A rank-one comparison for the transverse-field Ising model on a graph of six sites and seven bonds

Each site has a spin ½ with Pauli matrices X, Y, Z, and a string is a product of these. Enclose the lowest eigenvalue E₀ of
  (a) H = −2Z₁Z₂ − Z₁Z₃ − Z₂Z₃ − Z₃Z₄ − Z₃Z₅ − 2Z₄Z₆ − 2Z₅Z₆ − 4X₁ − 3X₂ − 3X₃ − 4X₄ − 4X₅ − 3X₆
  (b) H = −Z₁Z₂ − Z₁Z₃ − Z₂Z₃ + Z₃Z₄ + Z₃Z₅ + 2Z₄Z₆ + 2Z₅Z₆ − 6X₁ − 6X₂ − 5X₃ − 6X₄ − 6X₅ − 6X₆
  (c) H = −Z₁Z₂ + 2Z₁Z₃ + 2Z₂Z₃ + 2Z₃Z₄ − Z₃Z₅ + Z₄Z₆ + Z₅Z₆ − 5X₁ − 5X₂ − 5X₃ − 4X₄ − 4X₅ − 4X₆

Bounds, including intermediate ones, are rounded outwards (lower ones down, upper ones up). Percentages come from the rounded numbers as printed.

(a) Write H = T + V, with T the field. Flipping all spins changes neither. In the Z basis and in binary order from all up, with the first spin kept up, V = −10, −2, −4, −4, −4, −4, 2, −6, −2, 6, 0, 0, 0, 0, 2, −6, −4, 4, 2, 2, 2, 2, 8, 0, 0, 8, 2, 2, 2, 2, 4, −4. Adding the two minima gives E₀ ≥ −21 − 10 = −31.

By Perron–Frobenius the ground state is even under that flip, and an even excitation of T's ground state φ reverses at least two X's. In the even sector, T's lowest level is −21 and its next is Δ = 2(3 + 3) = 12 higher, so there T ≥ −9 − 12|φ⟩⟨φ|. With D = V + 13.65, this gives H + 22.65 ≥ D − Δ|φ⟩⟨φ|. As D is positive, the right side is nonnegative just when ⟨φ|D⁻¹|φ⟩ ≤ 1/Δ, and φ weights all configurations equally. Counting equal values of V together, 32⟨φ|D⁻¹|φ⟩ is
  1/3.65 + 2/7.65 + 6/9.65 + 2/11.65 + 6/13.65 + 10/15.65 + 2/17.65 + 1/19.65 + 2/21.65 ≤ 2.6640 ≤ 32/12,
which proves E₀ ≥ −22.65.

For an upper bound, take these blocks side by side (unnormalized, with Z = 1 on ↑):
  3|↑↑↑⟩ + 2|↑↑↓⟩ + 2|↑↓↑⟩ + 2|↑↓↓⟩ + 2|↓↑↑⟩ + 2|↓↑↓⟩ + 2|↓↓↑⟩ + 3|↓↓↓⟩ on sites 1, 2 and 3, with ⟨X₁⟩ = ⟨X₂⟩ = ⟨X₃⟩ = 20/21, ⟨Z₃⟩ = 0, ⟨Z₁Z₂⟩ = ⟨Z₁Z₃⟩ = ⟨Z₂Z₃⟩ = 5/21
  5|↑↑↑⟩ + 3|↑↑↓⟩ + 4|↑↓↑⟩ + 4|↑↓↓⟩ + 4|↓↑↑⟩ + 4|↓↑↓⟩ + 3|↓↓↑⟩ + 5|↓↓↓⟩ on sites 4, 5 and 6, with ⟨X₄⟩ = ⟨X₅⟩ = 32/33, ⟨Z₄⟩ = ⟨Z₅⟩ = 0, ⟨X₆⟩ = 31/33, ⟨Z₄Z₆⟩ = ⟨Z₅Z₆⟩ = 8/33
A term's mean is the product of its parts' means in the blocks. This gives ⟨H⟩ = −2·(5/21) − 5/21 − 5/21 − 2·(8/33) − 2·(8/33) − 4·(20/21) − 3·(20/21) − 3·(20/21) − 4·(32/33) − 4·(32/33) − 3·(31/33) = −5087/231 ≤ −22.0216.

Hence −22.65 ≤ E₀ ≤ −22.0216, a gap of 62% of the trial energy's depth below the lowest level of the field alone (at −21). Numerically (uncertified) E₀ ≈ −22.2584, so the lower bound has 62% of the slack.

(b) Now V = 3, −5, −3, −3, −3, −3, −9, −1, 3, −5, 1, 1, 1, 1, −1, 7, 7, −1, 1, 1, 1, 1, −5, 3, 3, −5, 1, 1, 1, 1, −1, 7. Adding the two minima gives E₀ ≥ −35 − 9 = −44.

In the even sector, T's lowest level is −35 and its next is Δ = 2(5 + 6) = 22 higher, so there T ≥ −13 − 22|φ⟩⟨φ|. With D = V + 22.63, this gives H + 35.63 ≥ D − Δ|φ⟩⟨φ|. Then 32⟨φ|D⁻¹|φ⟩ is
  1/13.63 + 4/17.63 + 4/19.63 + 4/21.63 + 12/23.63 + 4/25.63 + 3/29.63 ≤ 1.4541 ≤ 32/22,
which proves E₀ ≥ −35.63.

For an upper bound, take these blocks side by side:
  5|↑↑↑⟩ + 4|↑↑↓⟩ + 4|↑↓↑⟩ + 4|↑↓↓⟩ + 4|↓↑↑⟩ + 4|↓↑↓⟩ + 4|↓↓↑⟩ + 5|↓↓↓⟩ on sites 1, 2 and 3, with ⟨X₁⟩ = ⟨X₂⟩ = ⟨X₃⟩ = 72/73, ⟨Z₃⟩ = 0, ⟨Z₁Z₂⟩ = ⟨Z₁Z₃⟩ = ⟨Z₂Z₃⟩ = 9/73
  4|↑↑↑⟩ + 6|↑↑↓⟩ + 5|↑↓↑⟩ + 5|↑↓↓⟩ + 5|↓↑↑⟩ + 5|↓↑↓⟩ + 6|↓↓↑⟩ + 4|↓↓↓⟩ on sites 4, 5 and 6, with ⟨X₄⟩ = ⟨X₅⟩ = 50/51, ⟨Z₄⟩ = ⟨Z₅⟩ = 0, ⟨X₆⟩ = 49/51, ⟨Z₄Z₆⟩ = ⟨Z₅Z₆⟩ = −10/51
This gives ⟨H⟩ = −9/73 − 9/73 − 9/73 + 2·(−10/51) + 2·(−10/51) − 6·(72/73) − 6·(72/73) − 5·(72/73) − 6·(50/51) − 6·(50/51) − 6·(49/51) ≤ −35.4507.

Hence −35.63 ≤ E₀ ≤ −35.4507, a gap of 40% of the trial energy's depth below the lowest level of the field alone (at −35). Numerically E₀ ≈ −35.5774, so the upper bound has 71% of the slack.

(c) Now V = 6, 2, 6, 6, 0, 0, 0, 4, −4, −8, −8, −8, −2, −2, −6, −2, 4, 0, 4, 4, −2, −2, −2, 2, 2, −2, −2, −2, 4, 4, 0, 4. Adding the two minima gives E₀ ≥ −27 − 8 = −35.

In the even sector, T's lowest level is −27 and its next is Δ = 2(4 + 4) = 16 higher, so there T ≥ −11 − 16|φ⟩⟨φ|. With D = V + 17.13, this gives H + 28.13 ≥ D − Δ|φ⟩⟨φ|. Then 32⟨φ|D⁻¹|φ⟩ is
  3/9.13 + 1/11.13 + 1/13.13 + 9/15.13 + 5/17.13 + 3/19.13 + 7/21.13 + 3/23.13 ≤ 1.9992 ≤ 32/16,
which proves E₀ ≥ −28.13.

For an upper bound, start from the state with X₁ = X₂ = X₃ = X₄ = X₅ = X₆ = 1. With c = cos θ and s = sin θ, U = exp(iθG/2) has U†PU = cP + i·sPG if P anticommutes with G. Apply U in turn for
  G = Y₃Z₄, c₁ = 40/41, s₁ = −9/41
  G = Y₁Z₃, c₂ = 40/41, s₂ = −9/41
  G = Y₂Z₃, c₃ = 40/41, s₃ = −9/41
Only products of the fixed strings have nonzero means in the starting state, so ⟨Z₁Z₂⟩ = s₂s₃ = 81/1681, ⟨Z₁Z₃⟩ = s₂ = −9/41, ⟨Z₂Z₃⟩ = s₃ = −9/41, ⟨Z₃Z₄⟩ = s₁ = −9/41, ⟨Z₃Z₅⟩ = ⟨Z₄Z₆⟩ = ⟨Z₅Z₆⟩ = 0, ⟨X₁⟩ = c₂ = 40/41, ⟨X₂⟩ = c₃ = 40/41, ⟨X₃⟩ = c₁c₂c₃ = 64000/68921, ⟨X₄⟩ = c₁ = 40/41, ⟨X₅⟩ = ⟨X₆⟩ = 1. This gives ⟨H⟩ = −81/1681 + 2·(−9/41) + 2·(−9/41) + 2·(−9/41) − 5·(40/41) − 5·(40/41) − 5·(64000/68921) − 4·(40/41) − 4 − 4 ≤ −27.6667.

Hence −28.13 ≤ E₀ ≤ −27.6667, a gap of 69% of the trial energy's depth below the lowest level of the field alone (at −27). Numerically E₀ ≈ −27.9195, so the upper bound has 55% of the slack.